Slowest relaxation of a stirred mixture of 3 species

N particles react by
2A ⇌ A + C, k = 3 forward, 3 back
A + B ⇌ 2B, k = 6 forward, 3 back
A + B ⇌ 2C, k = 2 forward, 4 back
A + C ⇌ B + C, k = 4 forward, 2 back
B + C ⇌ 2C, k = 1 forward, 2 back
at rates k·nn′/N, or k·n(n − 1)/N for like reactants. Bound the master equation's least nonzero decay rate Δ, over all compositions, as N → ∞.

All bounds are rounded outwards (lower ones down, upper ones up). The percentage width comes from the printed bounds.

Write dp/dt = −Hp/N. Detailed balance holds at A:B:C = 1:2:1, so H is similar to a sum of positive terms hᵢⱼ, one for each pair of particles. Two particles: H = [[6,0,−3,0,0,0], [0,8,0,−6,0,−8], [−6,0,7,0,−2,0], [0,−6,0,6,0,0], [0,0,−4,0,3,−4], [0,−2,0,0,−1,12]] on AA,AB,AC,BB,BC,CC. So a pair term has norm at most 15.988.

Upper bounds. The fractions obey a′ = −3a² − 8ab − ac + 3b² + 2bc + 4c², b′ = 4ab + 4ac − 3b² − 3bc + 6c², c′ = 3a² + 4ab − 3ac + bc − 10c². Near an equilibrium, linear observables are eigenfunctions up to an error of order 1/√N, so each nonzero eigenvalue x of the linearized dynamics is at least Δ. Its matrix is minus the Jacobian. For example, by composition A:B:C,
1:2:1 has [[23,−6,−11], [−12,11,−10], [−11,−5,21]]/4, x(4x² − 55x + 181) = 0, so Δ ≤ (55 − √129)/8 ≤ 5.4553.

Lower bounds. H² sums products of pair terms that coincide (≥ 0), share one particle (T) or are disjoint (R ≥ 0). If T + tR ≥ κH for n particles and some fixed t, averaging over the n-subsets of N particles gives T + tR(n − 3)/(N − 3) ≥ κH(N − 2)/(n − 2). For large N the left side is at most H², so Δ ≥ κ/(n − 2). For n = 3, κ is the least generalized eigenvalue away from the zero mode. On the class of connected states on which H acts:
AAA,AAB,AAC,ABB,ABC,ACC,BBB,BBC,BCC,CCC: H = [[18,0,−6,0,0,0,0,0,0,0], [0,22,0,−6,−3,−8,0,0,0,0], [−18,0,20,0,−2,−6,0,0,0,0], [0,−12,0,22,0,0,−18,0,−8,0], [0,−6,−8,0,18,−4,0,−10,0,−24], [0,−4,−6,0,−1,26,0,0,−4,0], [0,0,0,−12,0,0,18,0,0,0], [0,0,0,0,−10,0,0,12,−4,0], [0,0,0,−4,0,−8,0,−2,18,−12], [0,0,0,0,−2,0,0,0,−2,36]], T = [[270,0,−150,0,6,36,0,0,0,0], [0,320,72,−180,−81,−212,108,18,80,72], [−450,36,356,0,−50,−198,0,20,12,48], [0,−360,0,500,36,112,−468,0,−160,96], [72,−162,−200,36,298,−20,0,−176,80,−816], [108,−106,−198,28,−5,466,0,18,−136,48], [0,144,0,−312,0,0,324,0,48,0], [0,36,80,0,−176,72,0,138,−60,144], [0,80,24,−80,40,−272,36,−30,214,−468], [0,12,16,8,−68,16,0,12,−78,876]], κ = −1.405
That proves nothing.

Lower bounds on Δ as n grows. Knabe's version uses only the n-particle gap ε and the pair term's norm, and the other columns are κ/(n − 2):
n | largest matrix | gap ε of H ≥ | Knabe (ε − 15.988)/(n − 2) | t = 0 | t = 1 | t = 100 | seconds
3 | 10 | 3.859 | none | fails (≈ −1.4) | fails (≈ −1.4) | fails (≈ −1.4) | 0.02
4 | 15 | 7.832 | none | 0.0917 | 1.06 | 5.27 | 0.02
5 | 21 | 12.82 | none | 0.779 | 2.20 | 5.397 | 0.02
7 | 36 | 25.49 | 1.9004 | 1.40 | 3.53 | 5.430 | 0.03
10 | 66 | 44.74 | 3.594 | 1.79 | 4.38 | 5.441 | 0.04
15 | 136 | 72.8 | 4.37 | 2.07 | 4.84 | 5.4475 | 0.09
25 | 351 | 127.6 | 4.85 | 2.27 | 5.12 | 5.4510 | 0.7

So 5.4510 ≤ Δ ≤ 5.4553, a width of 0.079% of the upper bound. A worst state (uncertified) at n = 25, t = 100 has mean composition 25:50:25%, against 25:50:25% for the best equilibrium above.